Is there a complete gap above band 2 of a hexagonal lattice with plane group p6mm?

An atom in the infinite continuum has H = −∇² + V with

V = 0.5 [cos x + cos y + cos(x − y)] − 0.2 [cos 3x + cos 3y + cos(3x − 3y)].

The coordinates are the phases bᵢ·r of the cell's reciprocal basis, so ∇² = ∂x² + ∂x∂y + ∂y², with energies in units of ħ²b₁²/2m. Reciprocal vectors G = (h, j) have integer entries, and |G|² = h² + hj + j². Bound Δ = min E₃(k) − max E₂(k), over the whole Brillouin zone of the primitive cell.

Bounds are rounded outwards (lower ones down, upper ones up), and squared distances are rounded up. Percentages and bounds on Δ come from the printed numbers, unless marked “before rounding” or “by slope”.

Term by term V ≥ −(0.5×3 + 0.2×3) = −2.1, and subdividing the cell proves V ≥ v = −1.36. Treated as separate oscillators (uncertified), the wells give Δ ≈ 0.38.

well at (in units of π) | per primitive cell | V | curvatures κ | quanta √(2κ) | lowest level
(2/3, 4/3) | 2 | −1.35 | 3.08, 3.08 | 2.48, 2.48 | 1.13
(0, 0.74) | 6 | −0.69 | 2.18, 2.64 | 2.09, 2.30 | 1.51
(0, 0) | 1 | 0.90 | 1.95, 1.95 | 1.97, 1.97 | 2.87

Symmetry and time reversal leave 1/12 of the zone, a triangle with corners Γ = (0, 0), M = (1/2, 0) and K = (1/3, 1/3), where |k|² ≤ 1/3. Plane waves up to a cutoff give upper bounds. On the rest H(k) ≥ d(G) = (|G| − |k|max)² − 1.36. If every d exceeds 0.8, subtracting Σ V|G⟩⟨G|V/(d − 0.8) over them (Schur) gives a lower matrix, whose levels below 0.8 are lower bounds at every k. Where a coarse search puts the edges, the two matrices give:

G² up to | waves | least d | E₂ at Γ | E₃ at K
3 | 13 | (√4 − 0.577)² − 1.36 ≈ 0.7 | ≤ 0.5001, no lower bound | ≤ 0.5179, no lower bound
4 | 19 | (√7 − 0.577)² − 1.36 ≈ 2.9 | [0.4437, 0.4654] | [0.4976, 0.5133]
13 | 55 | (√16 − 0.577)² − 1.36 ≈ 10.4 | [0.4565, 0.4578] | [0.50618, 0.50703]
27 | 97 | (√28 − 0.577)² − 1.36 ≈ 20.9 | [0.4569670, 0.4569689] | [0.5063694, 0.5063707]

With 97 waves, the symmetry points and corners show that Δ ≤ 0.5064 − 0.4569 = 0.0495:

k | levels for V = 0 | lower bands, roughly | E₂ | E₃
Γ | 0, 1 (×6) | −0.235 | [0.4569, 0.4570] | [0.7152, 0.7153]
M | 1/4 (×2), 3/4 (×2) | −0.092 | [0.0672, 0.0673] | [0.6131, 0.6132]
K | 1/3 (×3) | −0.015 | [−0.0148, −0.0147] | [0.5063, 0.5064]

In between, use that H(k) − |k|² is affine in k. Cut the domain into six cells and freeze the two lowest states of each centre. Their top Ritz value is at least E₂ and convex in k, so the corners prove E₂ ≤ 0.4815:

corners | top Ritz value there
Γ, (1/8, 0), (1/24, 1/24) | 0.4815, 0.3945, 0.4297
(1/24, 1/24), (1/8, 0), (1/12, 1/12) | 0.4321, 0.3871, 0.3647
(1/12, 1/12), (1/4, 0), (1/6, 1/6) | 0.3692, 0.2688, 0.2204
(1/8, 0), (1/4, 0), (1/12, 1/12) | 0.3832, 0.2580, 0.3744
(1/6, 1/6), M, K | 0.2266, 0.1132, 0.0261
(1/4, 0), M, (1/6, 1/6) | 0.2543, 0.0756, 0.2452

For E₃, cut the domain afresh, and in each cell add to the lower matrix a large multiple of the projector on the centre's two lowest states. That has rank two, so the least eigenvalue μ is still at most E₃. For any point c, μ − |k − c|² is concave in k, so its least value at the corners bounds the whole cell. With rounded entries this gives E₃ ≥ 0.4880:

corners | μ there | c | squared distance to c | least difference
Γ, M, (1/6, 1/6) | 0.6172, 0.6030, 0.5889 | (0.26, 0) | 0.0676, 0.0576, 0.0210 | 0.5454
(1/6, 1/6), (1/3, 1/12), (1/4, 1/4) | 0.6060, 0.5851, 0.5312 | (1/4, 1/4) | 0.0209, 0.0209, 0 | 0.5312
(1/4, 1/4), (1/3, 1/12), K | 0.5348, 0.5743, 0.4880 | K | 0.0209, 0.0625, 0 | 0.4880
(1/3, 1/12), (5/12, 1/6), (1/3, 5/24) | 0.5943, 0.5434, 0.5292 | (1/3, 5/24) | 0.0157, 0.0053, 0 | 0.5292
(1/3, 1/12), M, (5/12, 1/6) | 0.5993, 0.6031, 0.5361 | (5/12, 1/6) | 0.0209, 0.0209, 0 | 0.5361
(1/3, 5/24), (5/12, 1/6), K | 0.5314, 0.5383, 0.4946 | K | 0.0157, 0.0209, 0 | 0.4946

Conversely, E₂ ≥ 0.4569670 at Γ and E₃ ≤ 0.5063707 at K, so Δ ≤ 0.0494037. The slack is the distance to that, as a share of its size. Now bisect the worst cell repeatedly, each half keeping its parent's bound if that is better. Here the corner values and distances aren't rounded. For comparison, the last column uses only that √(E + 1.36) has slope at most 1 in k, with at least as many cells.

cells | max E₂ ≤ | min E₃ ≥ | Δ ≥ | slack | time | Δ ≥, by slope
1 + 1 | 0.5980 | 0.4234 | −0.1746 | 453% | 12 ms | −1.3794
6 + 6 | 0.4815 | 0.4880 | 0.0065 | 87% | 82 ms | −0.4566
24 + 24 | 0.456969 | 0.506329 | 0.049360 | 0.088% | 0.3 s | −0.1158
24 + 100 | 0.4569690 | 0.5063694 | 0.0494004 | 0.0067% | 1.1 s | −0.0027

So 0.0494004 ≤ Δ ≤ 0.0494037, and the gap is complete. Before rounding, the cutoff's uncertainty in the two levels behind the upper bound makes up 96% of this interval. Discarding the cells whose bounds rule them out puts the maximum within 0.0012 of Γ and the minimum within 0.0012 of K, up to symmetry, so the gap is indirect. The oscillator estimate is about 7.7 times the gap.

The same proof at other depths gives:

V scaled by | max E₂ | min E₃ | Δ
0.25 | [0.8721, 0.8722] | [0.4373, 0.4374] | [−0.4349, −0.4347]
0.5 | [0.7388, 0.7389] | [0.4978, 0.4979] | [−0.2411, −0.2409]
0.75 | [0.6003, 0.6004] | [0.5180, 0.5181] | [−0.0824, −0.0822]
1 | [0.4569670, 0.4569690] | [0.5063694, 0.5063707] | [0.0494004, 0.0494037]

The gap opens between 0.75 and 1 times this depth.